Bounds from concavity in the spinless t–V model on a two-dimensional net with triangles, four-rings, 8-rings and five sites per cell at n = 1/5

Spinless fermions move on an infinite two-dimensional lattice with sites A, B, C, D and E in each cell. Each cell's bonds, with the far end's cell offset in brackets, are of four types:
  α: A–B, C–A(1,0)
  β: B–D, B–E, C–D, C–E
  γ: C–B(1,0)
  δ: E–D(0,1)
Coordination numbers are 2 for A, 4 for B and C, and 3 for D and E.

  H = Σ_bonds [−t T_ij + V n_i n_j],

with T_ij = c†_i c_j + h.c. and n_i = c†_i c_i. Here t = 1 and V = −1. There are n = 1/5 fermions per site, or 1 per cell, and e is the ground-state energy per site. What do energy bounds at other values of V prove about w = ⟨∂H/∂V⟩ per site, in any ground state at V = −1?

Bounds on e and w are rounded outwards (lower ones down, upper ones up), and a tiny safety margin can shift even round values. Gaps come from the printed numbers.

Here w = 0.4⟨n_i n_j on α bonds⟩ + 0.8⟨n_i n_j on β bonds⟩ + 0.2⟨n_i n_j on γ bonds⟩ + 0.2⟨n_i n_j on δ bonds⟩, averaged over equivalent terms. The ground state at V = −1 is a trial state at any other V, so e(V) ≤ e(−1) + (V + 1)w. A lower bound at a larger V therefore limits w from below, and one at a smaller V from above.

Lower bounds come from Anderson's argument. In a symmetry-averaged state equivalent terms have equal means, so one cell of H − μ Σ n_i has the same mean as any cluster operator h with the same total coefficient for each type of term. That mean is at least the lowest level of h over all particle numbers. The equivalent sites are B ~ C and D ~ E. The coefficients are optimized on the sites C00 D00 E00 D01 A10 B10, and then on C01 D01 E01 E10 A11 B11 C11 D11 E11 A21 B21 D21 E21, there with T_ij and n_i n_j allowed on further pairs, in 3 s a point. Sites are named by position, so B10 is site B of cell (1,0). Upper bounds are from mean-field states or strips in matrix-product states of bond dimension up to 64. The gap between the two is given relative to the energy that the upper bound gains over uncorrelated sites, filled at random.

At V = −1, with sites numbered from 1 as listed, the coefficients on six sites, at μ = −2.27, round to
  h = −1.32 T_15 − 0.68 T_56 − 1.36 T_12 − 2.64 T_13 − T_16 − T_34 − 1.09 n_1 n_5 − 0.91 n_5 n_6 − 2.04 n_1 n_2 − 1.96 n_1 n_3 − n_1 n_6 − n_3 n_4 + 2.27 n_5 + 3.95 n_1 + 0.59 n_6 + 0.81 n_2 + 3.24 n_3 + 0.49 n_4.
With 0, 1, 2, … fermions the lowest levels are about 0.00, −0.911, −0.910, −0.907, −0.31, 0.73, 3.35. The proved minimum gives e ≥ [−0.9115 − 2.27]/5 = −0.6363.

At V = −2, the coefficients on six sites, at μ = −3.18, round to
  h = −0.82 T_15 − 1.18 T_56 − 2.33 T_12 − 1.67 T_13 − T_16 − T_34 − 1.8 n_1 n_5 − 2.2 n_5 n_6 − 4.25 n_1 n_2 − 3.75 n_1 n_3 − 2 n_1 n_6 − 2 n_3 n_4 + 3.18 n_5 + 4.76 n_1 + 1.6 n_6 + 2.63 n_2 + 2.85 n_3 + 0.88 n_4.
The levels are about 0.00, −0.120, −0.04, 0.09, −0.107, 0.05, −0.100. The proved minimum gives e ≥ [−0.1205 − 3.18]/5 = −0.6601.

The table's other lower bounds, including all those on 13 sites, come from separate certificates that are not shown. Unless stated otherwise, what follows uses the better lower bound in each row.
V | lower bound, 6 sites | lower bound, 13 sites | upper bound | uncorrelated sites | gap
−4 | −1.2801 | −1.2801 | – | – | –
−3 | −0.9601 | −0.9601 | – | – | –
−2 | −0.6601 | −0.6484 | −0.5902 | −0.1280 | 13%
−1.5 | −0.6432 | −0.6035 | – | – | –
−1 | −0.6363 | −0.5886 | −0.5600 | −0.0640 | 5.8%
−0.75 | −0.6336 | −0.5825 | – | – | –
−0.5 | −0.6313 | −0.5769 | −0.5484 | −0.0320 | 5.5%
−0.25 | −0.6294 | −0.5718 | – | – | –
0 | −0.6275 | −0.5670 | – | – | –

The chords from V = −1 are:
  to −4: w ≤ (−0.5600 + 1.2801)/3 ≤ 0.241
  to −3: w ≤ (−0.5600 + 0.9601)/2 ≤ 0.201
  to −2: w ≤ (−0.5600 + 0.6484) ≤ 0.089
  to −1.5: w ≤ (−0.5600 + 0.6035)/0.5 ≤ 0.087
  to −0.75: w ≥ (−0.5825 + 0.5600)/0.25 ≥ −0.090
  to −0.5: w ≥ (−0.5769 + 0.5600)/0.5 ≥ −0.034
  to −0.25: w ≥ (−0.5718 + 0.5600)/0.75 ≥ −0.016
  to 0: w ≥ (−0.5670 + 0.5600) ≥ −0.007
So −0.007 ≤ w ≤ 0.087, from V = 0 and −1.5. The trial state has 0.024 (uncertified). With six sites the range is −0.068 to 0.101. The short chord to −0.75 is not the best, and over so small a step the gap 0.0286 amounts to 0.11 in w.

At V = −2 the best chords go to 0 and −4: w ≥ (−0.5670 + 0.5902)/2 ≥ 0.011 and w ≤ (−0.5902 + 1.2801)/2 ≤ 0.345, against 0.046 in the trial state.
At V = −0.5 the best chords go to 0 and −1.5: w ≥ (−0.5670 + 0.5484)/0.5 ≥ −0.038 and w ≤ (−0.5484 + 0.6035) ≤ 0.056, against 0.023 in the trial state.
These two ranges overlap, so they do not prove that w changes at all. Concavity also fills in the table: e(−0.875) is at least the average of −0.5886 and −0.5825, so at least −0.5856, and at most −0.5600 + 0.125 × (0.087) ≤ −0.5491.